Quantum bond vibrations in a C₂₀H₁₂ skeleton with five six-membered rings

In a Su–Schrieffer–Heeger model without Coulomb terms, 20 π electrons in all, each of spin ½, move on 20 carbon atoms, bonded along 1–2–3–4–5–6–7–8–9–10–11–12–13–14–1, 3–20–19–6, 4–13, 5–10, 8–18–17–16–15–9. The one-electron matrix h has −t on each of the 24 bonds, and each t is the coordinate of its own untruncated oscillator, with the potential (t − 1)²/κ and the quantum ω. In units of an unstrained bond's hopping, κ = 0.5 and ω = 0.1. Enclose the ground energy E, counted from the free oscillators' zero-point energy.

Bounds are rounded outwards (lower ones down, upper ones up), and both terms of a bond's energy are rounded so as to lower it. The tables' gaps come from the printed numbers.

At t = 1, det(x + h) = (x − 1)²(x + 1)²(x² − 3)(x¹⁴ − 19x¹² + 138x¹⁰ − 487x⁸ + 879x⁶ − 780x⁴ + 288x² − 27). The occupied Hückel levels are −2.575, −2.205, −1.831, −1.732, −1.365, −1.231, −1.000, −1.000, −0.802, −0.371, which before rounding give −28.222. A Lewis structure that doubles 1–14, 2–3, 4–13, 5–6, 7–8, 9–10, 11–12, 15–16, 17–18, 19–20, at t = 1.5, gives E ≤ −10·2.5 = −25.

At any geometry the electrons' energy is at least −tr|X|, with X = h − μ, and tr|X| ≤ tr(A + XA⁻¹X)/2 for every matrix A > 0. That is quadratic in the t's, so H lies above a set of softened harmonic oscillators. For μ = 0 and a diagonal A, each atom adds −A/2. A bond gains −ct², with c the mean of 1/A on its two atoms, and its ground energy is −c/(1 − κc) + (ω/2)(√(1 − κc) − 1).
A = 2.1, as in McClelland's bound, gives E ≥ −20·1.05 − 24(0.625 + 0.0064) = −36.1536. Better, take A = 1.9 on the twelve atoms with two bonds and 2.3 on the eight atoms with three bonds:
seven bonds of type 2–2: c = 10/19, 1 − κc = 14/19, energy −0.7143 − 0.0071
ten bonds of type 2–3: c = 210/437, 1 − κc = 332/437, energy −0.6326 − 0.0065
seven bonds of type 3–3: c = 10/23, 1 − κc = 18/23, energy −0.5556 − 0.0058
So E ≥ −(12·1.9 + 8·2.3)/2 − 7·0.7214 − 10·0.6391 − 7·0.5614 = −35.9706.

From above, relaxing the bonds to t = 1 + κp, with p the bond order, moves the levels to −3.29, −2.84, −2.38, −2.27, −1.77, −1.60, −1.35, −1.29, −1.04, −0.54, at an elastic cost of 4.264. From the unrounded levels, that determinant gives E ≤ −32.472, and mixing in states with one phonon and one electron–hole pair gives E ≤ −32.531 (40 ms). The unrounded levels' HOMO–LUMO gap goes from 0.742 to 1.083. The tables give upper minus lower bound relative to the upper bound's gain over Hückel, here 4.309. The choice A = |X|, with μ at the Fermi level, makes the inequality exact at one geometry. At the relaxed one its diagonal is 1.78, 1.68, 2.04, 2.01, 2.00, 2.05, 1.60, 2.07, 2.01, 2.00, 1.73, 1.70, 2.05, 1.68, 1.72, 1.75, 1.77, 1.70, 1.71, 1.71. The first two rows are worked above, and each later bound is a separate certificate with a full matrix A.
A | E ≥ | gap
a number | −36.1536 | 84%
by number of bonds | −35.9706 | 80%
|X| with every t ≈ 1.29 | −32.761 | 5.3%
|X| at the relaxed geometry | −32.703 | 4.0%
optimized (10 ms) | −32.701 | 3.9%

At the relaxed geometry the comparison potential touches the true one and is convex, so for classical nuclei that geometry is the global minimum (to 10⁻⁶ in energy). The optimized A leaves frequencies of 0.72 to 0.88 times ω. Against the determinant it loses 0.229, 1.0% of that in the potential's minimum and 99.0% in zero-point energy, while the phonon admixture gains 0.059. Uncertified:
bonds | Hückel p | relaxed t | mean t in the lower bound
1–2 | 0.66 | 1.33 | 1.32
1–14 | 0.68 | 1.34 | 1.34
2–3 | 0.60 | 1.31 | 1.31
3–4 | 0.52 | 1.26 | 1.26
3–20, 6–19 | 0.49 | 1.23 | 1.23
4–5, 10–11 | 0.54 | 1.26 | 1.26
4–13 | 0.52 | 1.27 | 1.27
5–6, 9–10 | 0.49 | 1.24 | 1.24
5–10 | 0.56 | 1.29 | 1.28
6–7 | 0.64 | 1.33 | 1.33
7–8 | 0.56 | 1.28 | 1.28
8–9 | 0.52 | 1.27 | 1.26
8–18 | 0.55 | 1.27 | 1.27
9–15 | 0.58 | 1.28 | 1.28
11–12 | 0.75 | 1.39 | 1.38
12–13 | 0.52 | 1.25 | 1.25
13–14 | 0.58 | 1.29 | 1.29
15–16 | 0.71 | 1.36 | 1.36
16–17 | 0.61 | 1.29 | 1.29
17–18 | 0.72 | 1.37 | 1.37
19–20 | 0.78 | 1.41 | 1.40

one change | range of relaxed t | E ≥, relaxed A | E ≥, optimized A | E ≤ | gap
ω = 0.03 | as above | −32.542 | −32.542 | −32.491 | 1.2%
ω = 0.3 | as above | −33.163 | −33.144 | −32.633 | 12%
ω = 0.5 | as above | −33.623 | −33.572 | −32.719 | 19%
ω = 1 | as above | −34.773 | −34.593 | −32.890 | 36%
κ = 0.1 | 1.05 to 1.08 | −29.124 | −29.123 | −29.084 | 4.5%
κ = 0.2 | 1.10 to 1.16 | −30.022 | −30.021 | −29.946 | 4.4%
κ = 0.3 | 1.14 to 1.24 | −30.917 | −30.916 | −30.808 | 4.2%
κ = 1.2 | 1.48 to 2.03 | −38.926 | −38.920 | −38.576 | 3.3%
κ = 1.5 | 1.56 to 2.31 | −41.593 | −41.584 | −41.179 | 3.1%